Lattice gas on the edge-decorated honeycomb lattice, with a hard core, V₃ and ε_A

The infinite edge-decorated honeycomb lattice has sites (2,0), (0,2) of type A and (3,0), (1,1), (0,3) of type B, repeated with periods (2,2) and (−2,4), with metric R² = x² + xy + y². Each site has an occupation n = 0 or 1, and H = Σ V nᵢnⱼ, counting each pair once, with couplings labelled by symmetry class. No two particles may form a pair of class 1 or 2. A particle also costs ε_A on type A.

class | R² | example | pairs per site
1 | 1 | (2,0) to (1,1), A–B | 6/5
2 | 3 | (3,0) to (1,1), B–B | 6/5
3 | 4 | (2,0) to (0,2), A–A | 3/5

Bound the least energy per site E₀ at each density θ from 0 to close packing, for (V₃, ε_A) = (5, 4).

With spatial averages θ = ⟨n⟩ and P = ⟨nᵢnⱼ⟩, the energy per site is E = (3/5)V₃P₃ + (2/5)ε_A θ_A. An inequality that holds in every state of a small cluster can be averaged over all the cluster's symmetry images. That makes it a linear constraint on these moments in any configuration, periodic or not. Below, a, b, c, … are the values on a cluster's sites, in order, and brackets give the classes of their pairs. Coexisting domains of two structures attain the chord between their points (θ, E). Kanamori's method proves a chord to be E₀ by writing E minus the chord as a sum of nonnegative terms. Overall θ = (2θ_A + 3θ_B)/5.

For (5, 4), E = (8/5)θ_A + 3P₃. A search of periodic cells suggests these structures, with moments (θ_A, θ_B, P₃):
I: the empty lattice; (0, 0, 0); θ = 0, E = 0
II: particles only where 2x + y ≡ 0 mod 6 (5-site cell); (0, 1/3, 0); θ = 1/5, E = 0
III: particles only where 7x + 2y ≡ 2, 3, 4 mod 18 (15-site cell); (1/3, 2/9, 0); θ = 4/15, E = 8/15
IV: particles only at (0,−4), (4,−4), (1,−2), (−2,0), (2,0), (8,0), (4,1), (0,2), (−3,3), (2,4), (−1,5), (1,7), (0,10), with periods (6,6), (−6,12) (45-site cell); (4/9, 5/27, 2/27); θ = 13/45, E = 14/15
V: particles on type A and vacancies on type B; (1, 0, 1); θ = 2/5, E = 23/5

Chord I–II is exact, as E = (8/5)θ_A + 3P₃ ≥ 0.
On the centred triangle a (2,−1), b (2,0), c (3,0), d (1,1) [types BABB; all pairs excluded], only one particle fits, so L₁ = 1 − θ_A − 3θ_B ≥ 0.
Chord II–III is exact, as E − (8θ − 8/5) = (8/5)L₁ + 3P₃ ≥ 0.
On the 22-site cluster a (4,−4), b (6,−4), c (3,−3), d (0,−2), e (1,−2), f (2,−2), g (6,−2), k (2,−1), l (5,−1), m (−2,0), o (2,0), p (3,0), r (4,0), s (1,1), t (4,1), u (−2,2), v (−1,2), w (0,2), β (4,2), γ (0,3), ζ (0,4), η (2,4) [types AABABAABBAABABBABAABAA], add these lines, whose means follow the arrows:
  −(a + d + g + o + u + β + ζ) − 3(f + r + w) → −16θ_A
  −(c + e + l + t + v + γ) − 3(k + p + s) → −15θ_B
  ab + af + bg + df + dm + fo + gr + mu + or + ow + rβ + uw + wζ + βη + ζη → 15P₃
  ak + dk + gp + pβ + su + sζ − (bc + bl + em + mv + tη + γη) → 0, in a further class 4, with R² = 7
Over 41,472 allowed states the least sum is −9, so L₂ = 9 − 16θ_A − 15θ_B + 15P₃ ≥ 0.
Chord III–IV is not proved: E − (18θ − 238/55) = (148/55)L₁ + (2/11)L₂ + (3/11)P₃ ≥ 0 falls 2/33 short, at moments (4/11, 7/33, 0) for which no structure was found.
On (2,0), (1,1), (0,2) [types ABA; ab, bc excluded; ac in class 3], the integer N = a+b+c has ⟨N⟩ = 2θ_A + θ_B and ⟨N²⟩ = 2θ_A + θ_B + 2P₃, so (N−1)(N−2) ≥ 0 gives L₃ = 1 − 2θ_A − θ_B + P₃ ≥ 0.
Chord IV–V is exact, as E − (33θ − 43/5) = (28/5)L₁ + 3L₃ ≥ 0.
Also 2/5 − θ = (1/5)L₁ + (1/5)(1 − θ_A), so V is close-packed.

So at chemical potential μ the ground state has θ = 1/5 for 0 < μ < 8. This leaves out the structures next to an unproved chord. A linear program at fixed θ also bounds E₀, starting from the range that the one-site moments leave each term alone (Fréchet's inequalities). The table gives its bound at the θ of II, III, IV and V as larger clusters are admitted, and the worst gap there, relative to |E| = 23/5 of V.

θ | 1/5 | 4/15 | 13/45 | 2/5 | gap
each term alone (Fréchet) | 0 | 0 | 0 | 0 | 100%
plus L on ≤ 3 sites | 0 | 0 | 0 | 0 | 100%
plus L on ≤ 4 sites | 0 | 8/15 | 14/15 | 23/5 | 0
plus L on ≤ 22 sites | 0 | 8/15 | 14/15 | 23/5 | 0

The searches whose results were kept took 0.5 s.